A one-dimensional mixture of one Bose gas and three Fermi gases with contact repulsion

Spinless particles fill an infinite line, with ħ = 1, total density 1 and pair potentials λc δ(x − x′). We bound the ground-state energy per particle, E, at λ = 0.02, 0.1, 0.5 and 5.

Species | Density | Mass | c with A | c with B | c with C | c with D
A (boson) | 0.5 | 1 | 2 | 1 | 2 | 2
B (fermion) | 0.1 | 1 | 1 | – | 1 | 1
C (fermion) | 0.1 | 2 | 2 | 1 | – | 2
D (fermion) | 0.3 | 1 | 2 | 1 | 2 | –

Bounds on E and e(γ) are rounded outwards (lower ones down, upper ones up). Gaps come from the printed numbers.

A Lieb–Liniger gas of density n, inverse mass μ and coupling g has the energy density μn³e(γ)/2, with γ = g/(μn). Here e rises from γ at weak coupling to π²/3, and is enclosed from its integral equation, at the unrounded γ. The lowest state of any symmetry is bosonic, so this is a lower bound for any set of species that share μ and g. Split H into such pieces, where the μ's of those that hold a species add to at most its 1/mass, and the g's of those that hold a pair to at most its λc. The pieces' energies add to a lower bound. Like fermions never meet, so their coupling counts as ∞.

λ | Piece | n | μ | g | γ | e(γ) ≥ | Energy
0.02 | ABCD | 1 | 0.028 | 0.02 | 0.714 | 0.4906 | 0.00687
0.02 | ACD | 0.9 | 0.025 | 0.02 | 0.889 | 0.5835 | 0.00532
0.02 | B | 0.1 | 0.972 | ∞ | ∞ | 3.289 | 0.00160
0.02 | C | 0.1 | 0.447 | ∞ | ∞ | 3.289 | 0.00074
0.02 | D | 0.3 | 0.947 | ∞ | ∞ | 3.289 | 0.04205
So E ≥ 0.0565.
0.1 | ABCD | 1 | 0.14 | 0.1 | 0.714 | 0.4906 | 0.03434
0.1 | ACD | 0.9 | 0.12 | 0.1 | 0.926 | 0.6023 | 0.02634
0.1 | B | 0.1 | 0.86 | ∞ | ∞ | 3.289 | 0.00141
0.1 | C | 0.1 | 0.24 | ∞ | ∞ | 3.289 | 0.00039
0.1 | D | 0.3 | 0.74 | ∞ | ∞ | 3.289 | 0.03286
So E ≥ 0.0953.
0.5 | ABCD | 1 | 0.35 | 0.5 | 1.43 | 0.8327 | 0.1457
0.5 | ACD | 0.9 | 0.15 | 0.24 | 1.78 | 0.9704 | 0.0531
0.5 | AD | 0.8 | 0.29 | 0.258 | 1.11 | 0.6928 | 0.0514
0.5 | A | 0.5 | 0.21 | 0.002 | 0.0190 | 0.01795 | 0.0002
0.5 | B | 0.1 | 0.65 | ∞ | ∞ | 3.289 | 0.0011
0.5 | D | 0.3 | 0.21 | ∞ | ∞ | 3.289 | 0.0093
So E ≥ 0.260. Unused coupling: AC 0.26, AD 0.002, CD 0.26.
5 | ABCD | 1 | 0.5 | 4.6 | 9.20 | 2.250 | 0.5625
5 | ABD | 0.9 | 0.058 | 0.4 | 7.66 | 2.113 | 0.0447
5 | AD | 0.8 | 0.442 | 5 | 14.1 | 2.537 | 0.2871
5 | B | 0.1 | 0.442 | ∞ | ∞ | 3.289 | 0.0007
So E ≥ 0.895. Unused coupling: AC 5.4, BC 0.4, CD 5.4.

From above, a group of species shares one Lieb–Liniger wavefunction, with μ averaged over its particles and g over its pairs. Groups that overlap are independent, and add the mean field λc n n′ for each two of their species. Separate domains divide the line; n is then the density inside one, and its energy is weighted by its share.

λ | Group | Domain (share) | n | μ | g | γ | e(γ) ≤ | Energy
0.02 | A | 1 (1) | 0.5 | 1 | 0.04 | 0.0800 | 0.07082 | 0.00443
0.02 | B | 1 (1) | 0.1 | 1 | ∞ | ∞ | 3.290 | 0.00165
0.02 | C | 1 (1) | 0.1 | 0.5 | ∞ | ∞ | 3.290 | 0.00082
0.02 | D | 1 (1) | 0.3 | 1 | ∞ | ∞ | 3.290 | 0.04442
Mean field adds 0.01100, so E ≤ 0.0624.
0.1 | A | 1 (1) | 0.5 | 1 | 0.2 | 0.400 | 0.3030 | 0.01894
0.1 | B | 1 (1) | 0.1 | 1 | ∞ | ∞ | 3.290 | 0.00165
0.1 | C | 1 (1) | 0.1 | 0.5 | ∞ | ∞ | 3.290 | 0.00082
0.1 | D | 1 (1) | 0.3 | 1 | ∞ | ∞ | 3.290 | 0.04442
Mean field adds 0.05500, so E ≤ 0.1209.
0.5 | A | 1 (1) | 0.5 | 1 | 1 | 2.00 | 1.051 | 0.0657
0.5 | B | 1 (1) | 0.1 | 1 | ∞ | ∞ | 3.290 | 0.0016
0.5 | C | 1 (1) | 0.1 | 0.5 | ∞ | ∞ | 3.290 | 0.0008
0.5 | D | 1 (1) | 0.3 | 1 | ∞ | ∞ | 3.290 | 0.0444
Mean field adds 0.2750, so E ≤ 0.388.
5 | A | 1 (0.46) | 25/23 | 1 | 10 | 9.20 | 2.251 | 0.6649
5 | BD | 2 (0.45) | 8/9 | 1 | ∞ | ∞ | 3.290 | 0.5199
5 | C | 3 (0.09) | 10/9 | 0.5 | ∞ | ∞ | 3.290 | 0.1015
So E ≤ 1.287.

Method | λ = 0.02 | λ = 0.1 | λ = 0.5 | λ = 5
E ≥, pieces of one species (0.03 s per λ) | 0.0513 | 0.0658 | 0.112 | 0.217
E ≥, pieces of up to two species (0.09 s) | 0.0533 | 0.0792 | 0.203 | 0.636
E ≥, pieces of up to three species (0.1 s) | 0.0555 | 0.0900 | 0.254 | 0.869
E ≥, pieces of up to four species (0.2 s) | 0.0565 | 0.0953 | 0.260 | 0.895
E ≤, all independent | 0.0624 | 0.1209 | 0.388 | 2.968
E ≤, one group | 1.5627 | 1.5627 | 1.563 | 1.563
E ≤, all apart | 0.2719 | 0.3932 | 0.666 | 1.287
E ≤, best grouping | 0.0624 | 0.1209 | 0.388 | 1.287
best gap/upper bound | 9.5% | 21% | 33% | 30%